Weighted clusters for the spin-1/2 Heisenberg model on a modulated face-centred cubic lattice, J = (1, 0.8, 0.5, −0.8)

Spins 1/2 sit on an infinite face-centred cubic lattice with a periodic pattern of couplings. Its 3D cell has four sites (A1, A2, B1, B2), and B1(1,1,0) is B1 shifted by (1,1,0) cells. Each cell's 24 bonds form four symmetry classes:
class 1, J₁ = 1: A1–B1, A1–B1(1,1,0), A1–B2, A1–B2(−1,1,0), A2–B1, A2–B1(1,1,0), A2–B2(0,0,1), A2–B2(−1,1,1) (making separate nets)
class 2, J₂ = 0.8: A1–B1(1,0,0), A1–B1(0,1,0), A1–B2(−1,0,0), A1–B2(0,1,0), A2–B1(1,0,0), A2–B1(0,1,0), A2–B2(−1,0,1), A2–B2(0,1,1) (making separate nets)
class 3, J₃ = 0.5: A1–A1(1,0,0), A1–A1(0,1,0), A2–A2(1,0,0), A2–A2(0,1,0) (making sheets)
class 4, J₄ = −0.8: B1–B1(1,0,0), B1–B1(0,1,0), B2–B2(1,0,0), B2–B2(0,1,0) (making sheets)
H = Σ J Sᵢ·Sⱼ counts each bond once, with ħ = 1. Bound the ground-state energy per site, e.

Bounds are rounded outwards (lower ones down, upper ones up), and a tiny safety margin can shift even round values. Gaps and percentages come from the printed numbers.

Let c₁, c₂, c₃, c₄ be the means of ⟨S·S⟩ over each class. Then e = 2c₁ + 1.6 c₂ + 0.5 c₃ − 0.8 c₄. Adding angular momenta shows −c₄ ≥ −1/4 on a bond, 4c₁ ≥ −3/2 on a four-arm star (A1, B1, B2, B1(1,1,0), B2(−1,1,0)), 4c₁ + 4c₂ ≥ −5/2 on an eight-arm star and 3c₁ + 3c₂ + 2c₃ ≥ −2 on a square pyramid (A1, B1, B2(−1,0,0), A1(−1,0,0), A1(0,−1,0)). Multiplying by 0.8, 0.1, 0.2125 and 0.25 and summing gives e ≥ −1.3813.

Any state bounds e from above. These repeat a unit along the given cell vectors, perhaps with commuting or disjoint gates on top, so that interval arithmetic can evaluate them on the infinite lattice.
optimized unit | repeated by | e ≤
four unentangled spins | (1,0,0) (0,1,0) (0,0,1) | −0.975 + 10⁻⁶
four spins with 24 commuting gates exp(−iθSᶻSᶻ), one a bond, in local axes | (1,0,0) (0,1,0) (0,0,1) | −1.0909
one 16-site cluster | (2,−2,0) (1,1,0) (1,−1,1) | −1.0360
one 16-site cluster joined by four 4-site gates | (2,0,0) (1,0,−1) (1,−2,0) | −1.0677

For Anderson's cluster bound, spread one cell's total couplings, 8 for c₁, 6.4 for c₂, 2 for c₃ and −3.2 for c₄, over the matching terms in a cluster, to make an operator W. Averaged over its symmetry copies, ⟨W⟩ = 4e in the ground state, so e ≥ λ/4 for its lowest eigenvalue λ. The weights can be tuned, and other terms added with weights that cancel over equivalent places, since neither changes that average. These are six of 50 clusters tried with tuned weights, each the best trade-off of bound and simplicity in its size range, except V, picked as a weaker contrast:
I, a class-4 bond with four of its 18 neighbours: B1, B1(1,0,0), A1, A2, A1(0,−1,0), A2(0,−1,0)
II, a tetrahedron with four of its 24 neighbours: A1, B2, A1(1,0,0), B2(0,1,0), A1(0,−1,0), A1(1,1,0), A1(0,1,0), A1(1,−1,0)
III, a class-2 bond with nine of its 18 neighbours: A1, B1(1,0,0), A1(1,−1,0), B2, A1(1,0,0), A1(0,−1,0), A2, B1, B1(1,1,0), A2(1,0,0), A2(0,−1,0)
IV, B1 with its twelve neighbours: B1, A1(−1,0,0), A1(0,−1,0), A2(−1,0,0), A2(0,−1,0), A1, A2, A1(−1,−1,0), A2(−1,−1,0), B1(1,0,0), B1(−1,0,0), B1(0,1,0), B1(0,−1,0)
V, A1 with its twelve neighbours: A1, A1(1,0,0), A1(−1,0,0), A1(0,1,0), A1(0,−1,0), B1, B2, B1(1,1,0), B2(−1,1,0), B1(1,0,0), B1(0,1,0), B2(−1,0,0), B2(0,1,0)
VI, B1 with its twelve neighbours and two further sites: B1, A1(−1,0,0), A1(0,−1,0), A2(−1,0,0), A2(0,−1,0), B1(1,−1,0), B1(−1,1,0), B1(1,0,0), B1(−1,0,0), B1(0,1,0), B1(0,−1,0), A1, A2, A1(−1,−1,0), A2(−1,−1,0)

The table has certified lower bounds on e, with the number of free weights in brackets. The gap is from a row's best bound to the best trial state's energy, relative to that energy's magnitude, 1.0909.
cluster | sites | bonds by class | equal weights | tuned weights | added pair terms | added four-site terms | gap | seconds
I | 6 | 4+4+2+1 | −1.4294 | none free | none free | none free | 31% | <0.1
II | 8 | 4+4+7+1 | −1.3784 | −1.3688 (5) | −1.3662 (7) | −1.3644 (26) | 25% | 0.3
III | 11 | 10+9+6+2 | −1.3095 | −1.2324 (12) | −1.2324 (18) | not run | 13% | 0.5
IV | 13 | 12+12+8+4 | −1.3035 | −1.2021 (2) | −1.2021 (4) | −1.2021 (12) | 10% | 1
V | 13 | 12+12+4+8 | −1.3034 | −1.2091 (2) | −1.2080 (3) | −1.2080 (11) | 11% | 1
VI | 15 | 12+16+8+8 | −1.3401 | −1.2021 (4) | −1.2018 (8) | not run | 10% | 5
On VI, tuned weights close 55% of the gap from −1.3401 and added pair terms 0.12%.

Number the sites of IV from 1 to 13. Each row's terms share its weight evenly.
for | terms | equal weight | mean in a ground state of that W | tuned weight
c₁ | 1–6, 1–7, 1–8, 1–9 | 8/3 | −0.313 | 7.8
c₁ | 2–11, 2–12, 3–10, 3–13, 4–11, 4–12, 5–10, 5–13 | 16/3 | −0.385 | 0.2
c₂ | 1–2, 1–3, 1–4, 1–5 | 32/15 | −0.289 | 6.6
c₂ | 6–10, 6–12, 7–10, 7–12, 8–11, 8–13, 9–11, 9–13 | 64/15 | −0.337 | −0.2
c₃ | 2–6, 2–8, 3–6, 3–8, 4–7, 4–9, 5–7, 5–9 | 2 | 0.227 | 2
c₄ | 1–10, 1–11, 1–12, 1–13 | −3.2 | 0.227 | −3.2
Equal weights let c₁ be −0.385 on 2–11 but −0.313 on the equivalent 1–6. Tuning gives these two terms the weights 0.025 and 2.0, and both means become −0.322 in a mixture of the tuned W's lowest states. For total Sᶻ = 1/2, 3/2, 5/2, 7/2, 9/2, W's lowest levels are −4.8083, −4.8083, −4.6265, −4.3600, −3.9932, and no other sector goes below the least of them. With these rounded weights, interval Cholesky factorization proves W ≥ −4.8083, so e ≥ −1.2021.

The best lower bound is the table's entry for VI with added pair terms, whose certificate isn't printed. So −1.2018 ≤ e ≤ −1.0909, which is 0.1159 to 0.2268 below the unentangled state's −0.975. Diagonalizing 20 sites with periods (2,−1,0) (1,2,0) (0,0,1) gives an uncertified −1.1796.
uncertified mean | optimum of cluster VI | best trial state | difference × coefficient in e
c₁ | −0.3210 | −0.2906 | 0.0608
c₂ | −0.3033 | −0.2748 | 0.0456
c₃ | 0.2495 | 0.2339 | −0.0078
c₄ | 0.2493 | 0.2339 | 0.0123
The last column adds up to 0.1109, which is cluster VI's gap.

Retuning cluster IV, without added terms, at other values of J₂ gives these bounds, beside its uncertified means:
J₂ | e ≥ | c₁ | c₂ | c₃ | c₄
0.2 | −0.8773 | −0.32 | −0.13 | −0.05 | 0.20
0.4 | −0.9722 | −0.34 | −0.27 | 0.24 | 0.24
0.6 | −1.0840 | −0.33 | −0.29 | 0.25 | 0.25
1 | −1.3251 | −0.31 | −0.31 | 0.25 | 0.25
1.2 | −1.4518 | −0.30 | −0.32 | 0.25 | 0.25
1.6 | −1.7136 | −0.29 | −0.33 | 0.25 | 0.25
Used as a trial state at another J₂, the original ground state has energy e + (2c₂)(J₂ − 0.8), which can't be below that row's bound. Since e ≤ −1.0909, J₂ = 1.6 gives c₂ ≥ (−1.7136 + 1.0909)/1.6 ≥ −0.390 and J₂ = 0.2 gives c₂ ≤ (−0.8773 + 1.0909)/(−1.2) ≤ −0.178.